A moment hierarchy for spins 1 on a ring of 19 with second-neighbour bonds

All 19 sites have spin s = 1. H = Σ J Sᵢ·Sⱼ over 38 bonds:
J = 1 on the path 1–2–…–19, 1–3, 1–18, 1–19, 2–4, 2–19, 3–5, 4–6, 5–7, 6–8, 7–9, 8–10, 9–11, 10–12, 11–13, 12–14, 13–15, 14–16, 15–17, 16–18, 17–19
It has 1.2×10⁹ states and 38 site symmetries. Enclose its ground-state energy E₀.

Bounds are rounded outwards (lower ones down, upper ones up), and μ is rounded up. Gaps and percentages come from the printed bounds.

Luttinger–Tisza. The matrix J has det(x − J) = (x − 4)(x⁹ + 2x⁸ − 13x⁷ − 37x⁶ + 13x⁵ + 119x⁴ + 107x³ + 12x² − 12x − 1)². Its lowest eigenvalue is about −2.1580 (2-fold), so J + μ ⪰ 0 for μ = 2.158. Then H + ½Σ μSᵢ² is a sum of squares, and E₀ ≥ −½Σ μ s(s+1) = −½(19×2.158×2) ≥ −41.002. With s² instead, unentangled states have ⟨H⟩ ≥ −20.501.

Or split H into solvable pieces and their symmetry images, and add up the minima. S(A) sums the spins on the sites A:
  0.25 S₁·S(3,18) ≥ −0.25×1×(2 + 1) = −0.75 [19 images]
  0.25 S(1,2,3)² ≥ 0 [19 images]
Pairs in several pieces get their full J: 2×0.5 = 1 on 1–2; 0.5 + 2×0.25 = 1 on 1–3 (and pairs equivalent by symmetry). Subtract the squares' s(s+1) terms, 14.25×2 = 28.5. So E₀ ≥ −19×0.75 − 28.5 = −42.75.

Singlets on 1–19, 2–4, 3–5, 6–8, 7–9, 10–12, 11–13, 14–16, 15–17 give E₀ ≤ −9×2 = −18.

Matrix-product states of spin 0 keeping 10, 30, 100 and 300 multiplets (14 s) certify E₀ ≤ −27.995, −28.687, −28.830 and −28.838. From below, minimize ⟨H⟩ over moments that obey ⟨O†O⟩ ≥ 0 for O in a growing span of operators, and two commutator conditions that any ground state meets. Quadratics are Sᵢ·Sⱼ, Sᵢ×Sⱼ and the symmetric traceless tensors SᵢᵃSⱼᵇ (also with i = j). Gaps are relative to the best trial energy, −28.838:
  the identity and the 19 spins, which is Luttinger–Tisza with the best μ (9 moments, <0.1 s): E₀ ≥ −41.002, gap 42%
  + quadratics on the 38 bonds (107 moments, 0.1 s): E₀ ≥ −30.514, gap 5.8%
  + quadratics on 76 pairs within distance 2 (261 moments, 0.3 s): E₀ ≥ −30.243, gap 4.9%
  + quadratics on all 171 pairs (459 moments, 1 s): E₀ ≥ −30.103, gap 4.4%
  + ⟨[H, Sᵢ·Sⱼ×Sₖ]⟩ = 0 (459 moments, 1 s): E₀ ≥ −30.073, gap 4.3%
  + ⟨[O†, [H, O]]⟩ ≥ 0 (459 moments, 3 s): E₀ ≥ −29.859, gap 3.5%
  + Sᵢ(Sⱼ·Sₖ) and Sᵢ·Sⱼ×Sₖ on connected sites (1776 moments, 14 s): E₀ ≥ −29.290, gap 1.6%
So −1.5416 ≤ E₀/19 ≤ −1.5177. Entanglement gains at least −20.501 + 28.838 = 8.337, and the enclosure's width, 0.452, is 5.4% of that.

The quadratics gain 10.899 in reaching −30.103. That bound falls to −31.097 (9% of the gain lost) without Sᵢ·Sⱼ, falls to −35.658 (51% of the gain lost) without Sᵢ×Sⱼ and falls to −30.129 (under 1% of the gain lost) without the tensors.

Uncertified mean ⟨Sᵢ·Sⱼ⟩ in the last relaxation (trial state in brackets), for 152 of the 171 pairs:
  distance 1: −0.293 (−0.252) on 19 pairs like 1–2, −1.249 (−1.266) on 19 pairs like 1–3
  distance 2: 0.462 (0.397) on 19 pairs like 1–4, 0.522 (0.555) on 19 pairs like 1–5
  distance 3: −0.448 (−0.383) on 19 pairs like 1–6, −0.260 (−0.328) on 19 pairs like 1–7
  distance 4: 0.311 (0.289) on 19 pairs like 1–8
  distance 5: −0.190 (−0.226) on 19 pairs like 1–10
The pieces' gap of 48% arises as the trial state's unrounded correlations give 0.25 S₁·S(3,18) ≈ −0.63 against −0.75 and 0.25 S(1,2,3)² ≈ 0.62 against 0.

With ⟨H⟩ at most the trial energy, quadratics and commutators certify that in any ground state ⟨Sᵢ·Sⱼ⟩, averaged over the 19 pairs like 1–2, is in [−0.627, −0.131], out of [−2, 1]. Likewise S(S+1) ≤ 6.3, so the total spin is at most 2.